The order of the low levels of LiH₆⁷⁺ (line, R = 1.5 bohr)

Two electrons move in the continuum around fixed nuclei: H(1), H(2), H(3), Li, H(4), H(5) and H(6) lie on a line in that order, with spacing R, where R = 1.5. In atomic units Ĥ = h₁ + h₂ + 1/r₁₂, with h = −∇²/2 − 1/r_H(1) − 1/r_H(2) − 1/r_H(3) − 3/r_Li − 1/r_H(4) − 1/r_H(5) − 1/r_H(6). Energies omit the nuclear repulsion, 4·1/1.5 + 2·3/1.5 + 3·1/3 + 2·3/3 + 2·1/4.5 + 2·3/4.5 + 3·1/6 + 2·1/7.5 + 1/9 ≈ 12.322. The point group is D∞h, of whose rotations about the z axis only multiples of 45° are used to sort the states. Levels are numbered 1¹Σg⁺, 2¹Σg⁺, … in each sector. How much of their order can be proved?

Bounds are rounded outwards (lower ones down, upper ones up). Gaps come from the printed numbers.

The states of h below −1.98 are counted by the eigenvalues above 1 of its Birman–Schwinger kernel. Expanding that in 2695 Sturmians, with a bound on the rest, shows that eigenvalue number 18 is at most 0.984, so there are only 17: 5×σg + 4×σu + 2×πu + πg + δg. Gaussian orbitals |i⟩ approximate those, and 3×σg + πu + πg + 2×σu more allow for correlation. Bounds on their residuals prove h ≥ Σ eᵢ|i⟩⟨i| − 1.98(1 − P), where P projects on all 26. These are the main ones used below, with their radius about the centre of charge, their mean inverse distance from each kind of centre (which shows where they sit) and their e:

orbital | √⟨r²⟩ | ⟨1/r_H(1)⟩ | ⟨1/r_H(2)⟩ | ⟨1/r_H(3)⟩ | ⟨1/r_Li⟩ | e
1σg | 0.580 | 0.22 | 0.33 | 0.67 | 3.00 | −6.952
1σu | 1.69 | 0.25 | 0.43 | 0.89 | 0.76 | −4.000
2σg | 2.03 | 0.26 | 0.48 | 0.82 | 0.75 | −3.742
1πu | 1.51 | 0.22 | 0.32 | 0.56 | 0.87 | −3.265
2σu | 3.1 | 0.41 | 0.69 | 0.46 | 0.45 | −3.068
3σg | 3.0 | 0.39 | 0.61 | 0.44 | 0.56 | −2.982
4σg | 2.7 | 0.32 | 0.36 | 0.55 | 0.53 | −2.570
1πg | 2.4 | 0.24 | 0.37 | 0.51 | 0.49 | −2.510

Without repulsion a configuration has its bare energy, the sum of its e. A state with an electron outside P is only known to lie above −6.952 − 1.98 = −8.932, a ceiling on every bound from these orbitals. Bazley's projection restores part of the repulsion: by Cauchy–Schwarz, 1/r₁₂ is at least the operator that is (Q r₁₂ Q)⁻¹ on a set Q of configurations and 0 elsewhere, so that replacement lowers every level. Here Q holds all 676 products, and the true Ĥ in the same space gives upper bounds (87 s). Each gap is relative to the level's distance below the one-electron ion at −6.949.

level | leading configuration (uncertified) | its bare energy | lower | upper | gap
1¹Σg⁺ | (1σg)² 96% | −6.952 − 6.952 = −13.904 | −12.343 | −12.171 | 3.3%
1³Σu⁺ | 1σg 1σu 95% | −6.952 − 4.000 = −10.952 | −10.321 | −10.303 | 0.54%
1¹Σu⁺ | 1σg 1σu 91% | −6.952 − 4.000 = −10.952 | −10.274 | −10.245 | 0.88%
1³Σg⁺ | 1σg 2σg 95% | −6.952 − 3.742 = −10.694 | −10.154 | −10.141 | 0.41%
2¹Σg⁺ | 1σg 2σg 86% | −6.952 − 3.742 = −10.694 | −10.098 | −10.066 | 1.0%
2³Σu⁺ | 1σg 2σu 92% | −6.952 − 3.068 = −10.020 | −9.619 | −9.605 | 0.53%
2¹Σu⁺ | 1σg 2σu 86% | −6.952 − 3.068 = −10.020 | −9.591 | −9.566 | 0.96%
1³Πu | 1σg 1πu 96% | −6.952 − 3.265 = −10.217 | −9.518 | −9.490 | 1.1%
2³Σg⁺ | 1σg 3σg 90% | −6.952 − 2.982 = −9.934 | −9.517 | −9.503 | 0.55%
3¹Σg⁺ | 1σg 3σg 75% | −6.952 − 2.982 = −9.934 | −9.461 | −9.420 | 1.7%
1¹Πu | 1σg 1πu 92% | −6.952 − 3.265 = −10.217 | −9.458 | −9.408 | 2.0%
3³Σg⁺ | 1σg 4σg 94% | −6.952 − 2.570 = −9.522 | −9.053 | −9.016 | 1.8%
4¹Σg⁺ | 1σg 4σg 90% | −6.952 − 2.570 = −9.522 | −9.035 | −8.980 | 2.7%
1³Πg | 1σg 1πg 98% | −6.952 − 2.510 = −9.462 | −9.015 | −8.989 | 1.3%
1¹Πg | 1σg 1πg 98% | −6.952 − 2.510 = −9.462 | −9.013 | −8.986 | 1.3%

The same calculation puts every other level at −8.932 or above, so exactly 6·1 + 2·2 + 5·3 + 2·6 = 37 states lie lower, counting each level's spin and spatial degeneracy. The proved order is 1¹Σg⁺ < 1³Σu⁺ < 1¹Σu⁺ < 1³Σg⁺ < 2¹Σg⁺ < 2³Σu⁺ < 2¹Σu⁺ < {1³Πu, 2³Σg⁺} < {3¹Σg⁺, 1¹Πu} < {3³Σg⁺, 4¹Σg⁺, 1³Πg, 1¹Πg}, with chains of overlapping enclosures in braces. Within braces, 3³Σg⁺ lies below 1³Πg and 1¹Πg. Repulsion puts 2³Σg⁺ below 1¹Πu, although 1σg 3σg starts 0.283 above 1σg 1πu.

Separate Temple–Lehmann bounds with correlated Gaussians narrow 1¹Σg⁺ to [−12.1853269, −12.1853045], 1³Σu⁺ to [−10.305054, −10.304922], 1¹Σu⁺ to [−10.249458, −10.249280], 2¹Σg⁺ to [−10.07067, −10.07038] and 3¹Σg⁺ to [−9.4303, −9.4291].

Where one configuration makes up at least half of both a triplet and a singlet of the same symmetry, the best of these enclosures test Hund's rule. The means are those of the pure configuration in each spin:

configuration | levels | ⟨r₁₂⟩ | ⟨1/r₁₂⟩ | singlet − triplet | lower level
1σg 1σu | 1³Σu⁺, 1¹Σu⁺ | 1.71, 1.60 | 0.691, 0.797 | [0.055464, 0.055774] | triplet
1σg 2σg | 1³Σg⁺, 2¹Σg⁺ | 1.98, 1.95 | 0.586, 0.705 | [0.07033, 0.08362] | triplet
1σg 2σu | 2³Σu⁺, 2¹Σu⁺ | 3.00, 2.98 | 0.418, 0.463 | [0.014, 0.053] | triplet
1σg 1πu | 1³Πu, 1¹Πu | 1.55, 1.44 | 0.768, 0.909 | [0.032, 0.110] | triplet
1σg 3σg | 2³Σg⁺, 3¹Σg⁺ | 2.88, 2.86 | 0.439, 0.522 | [0.0727, 0.0879] | triplet
1σg 4σg | 3³Σg⁺, 4¹Σg⁺ | 2.52, 2.51 | 0.500, 0.523 | [−0.019, 0.073] | undecided
1σg 1πg | 1³Πg, 1¹Πg | 2.35, 2.35 | 0.489, 0.495 | [−0.024, 0.029] | undecided